Quantum Max Cut on a graph with 10 vertices and 15 edges

On 10 qubits, hᵢⱼ = (1 − SWAPᵢⱼ)/2 projects on a singlet. Bound the top eigenvalue λ of Σ hᵢⱼ over the 15 edges 1–2, 1–4, 2–3, 2–4, 3–4, 3–6, 4–5, 5–6, 5–8, 6–7, 7–8, 7–9, 7–10, 8–9, 9–10.

Bounds are rounded outwards (lower ones down, upper ones up). Percentages come from the printed bounds, and the share of λ that the matching achieves is rounded down.

Any state's score bounds λ from below. A maximum cut, {1,3,5,7,9} | {2,4,6,8,10}, misses 2–4, 7–9, and scores 13/2 as a product state. Singlets on the matching 1–2, 3–6, 4–5, 7–10, 8–9 leave 1/4 on the other edges, and score 5 + 10/4 = 7.5.

From above, a star of d edges has Σh ≤ (d+1)/2, so the positive parts of 2⟨h⟩ − 1 form a fractional matching. Its dual, yᵢ + yⱼ ≥ 1 with y = 1/2 on every vertex, gives λ ≤ (15 + 5)/2 = 10.

Squares of Hermitian operators are nonnegative, and expand by h² = h and {hᵢⱼ, hᵢₖ} = (hᵢⱼ + hᵢₖ − hⱼₖ)/2. Images are under (1 10)(2 9)(3 8)(4 7)(5 6).
  (3 − 2(h₁,₂ + h₂,₃) − h₂,₄)² = 9 − 5(h₁,₂ + h₂,₃) − 3h₂,₄ − 2h₁,₃ − (h₁,₄ + h₃,₄), weight 73, 2 images
  (9 − 5(h₂,₃ + h₃,₄) − 4h₃,₆)² = 81 − 42.5(h₂,₃ + h₃,₄) − 36h₃,₆ − 12.5h₂,₄ − 10(h₂,₆ + h₄,₆), weight 13, 2 images
  (7 − 3(h₁,₄ + h₃,₄) − 4h₄,₅)² = 49 − 22.5(h₁,₄ + h₃,₄) − 28h₄,₅ − 4.5h₁,₃ − 6(h₁,₅ + h₃,₅), weight 13, 2 images
  (9 − 4(h₃,₆ + h₅,₆) − 5h₆,₇)² = 81 − 38(h₃,₆ + h₅,₆) − 45h₆,₇ − 8h₃,₅ − 10(h₃,₇ + h₅,₇), weight 12, 2 images
  (3 − 2(h₁,₂ + h₁,₄ + h₂,₄))² = 9 − 6(h₁,₂ + h₁,₄ + h₂,₄), weight 92, 2 images
The weighted sum is ≥ 0, with constant 2×73×9 + 2×13×81 + 2×13×49 + 2×12×81 + 2×92×9 = 8294. Dropping non-edges, each coefficient of −h should reach 918:
  1–2, 9–10: 73×5 + 92×6 = 917, short by 1 each
  1–4, 7–10: 73×1 + 13×22.5 + 92×6 = 917.5, short by 0.5 each
  2–3, 8–9: 73×5 + 13×42.5 = 917.5, short by 0.5 each
  2–4, 7–9: 73×3 + 13×12.5 + 92×6 = 933.5
  3–4, 7–8: 73×1 + 13×42.5 + 13×22.5 = 918
  3–6, 5–8: 13×36 + 12×38 = 924
  4–5, 6–7: 13×28 + 12×45 = 904, short by 14 each
  5–6: 2×12×38 = 912, short by 6
Since h ≤ 1, λ ≤ (8294 + 38)/918 < 9.0763.

Diagonalization certifies 8.74583 ≤ λ ≤ 8.74584. Measured from the lower end, the stars are 14% off and these squares 3.8%. At level k of a hierarchy, a semidefinite program finds the best sum of squares of degree-k polynomials in Paulis or swaps:
  Pauli level 1 (25 moments): λ ≤ 12.0001, 37% off
  swap level 1 (355 moments): λ ≤ 8.8077, 0.71% off
  Pauli level 2 (355 moments, 0.2 s): λ ≤ 8.7522, 0.073% off
  swap level 1 plus products of two edges (1170 moments, 2 s): λ ≤ 8.74584, <0.001% off

Uncertified ⟨h⟩ at swap level 1 (in brackets, the top eigenstate), for one edge of each symmetry class: 0.81 (0.84) on 1–2, 0.63 (0.60) on 1–4, 0.65 (0.63) on 2–3, 0.05 (0.04) on 2–4, 0.66 (0.69) on 3–4, 0.63 (0.59) on 3–6, 0.64 (0.63) on 4–5, 0.67 (0.69) on 5–6.

Total spin 5 scores 0. For each lower total spin S, the top eigenvalue, and its bound from swap level 1 with ⟨hS²⟩ = S(S+1)⟨h⟩ imposed:
  S = 4, irrep [9,1], dimension 10 − 1 = 9: 2.921; bound 2.943
  S = 3, irrep [8,2], dimension 45 − 10 = 35: 5.372; bound 5.504
  S = 2, irrep [7,3], dimension 120 − 45 = 75: 6.941; bound 7.215
  S = 1, irrep [6,4], dimension 210 − 120 = 90: 8.039; bound 8.316
  S = 0, irrep [5,5], dimension 252 − 210 = 42: 8.746; bound 8.800
Only S = 0 has a bound reaching λ.

By the printed squares alone, the matching achieves 7.5/9.0763 ≥ 82.6% of λ.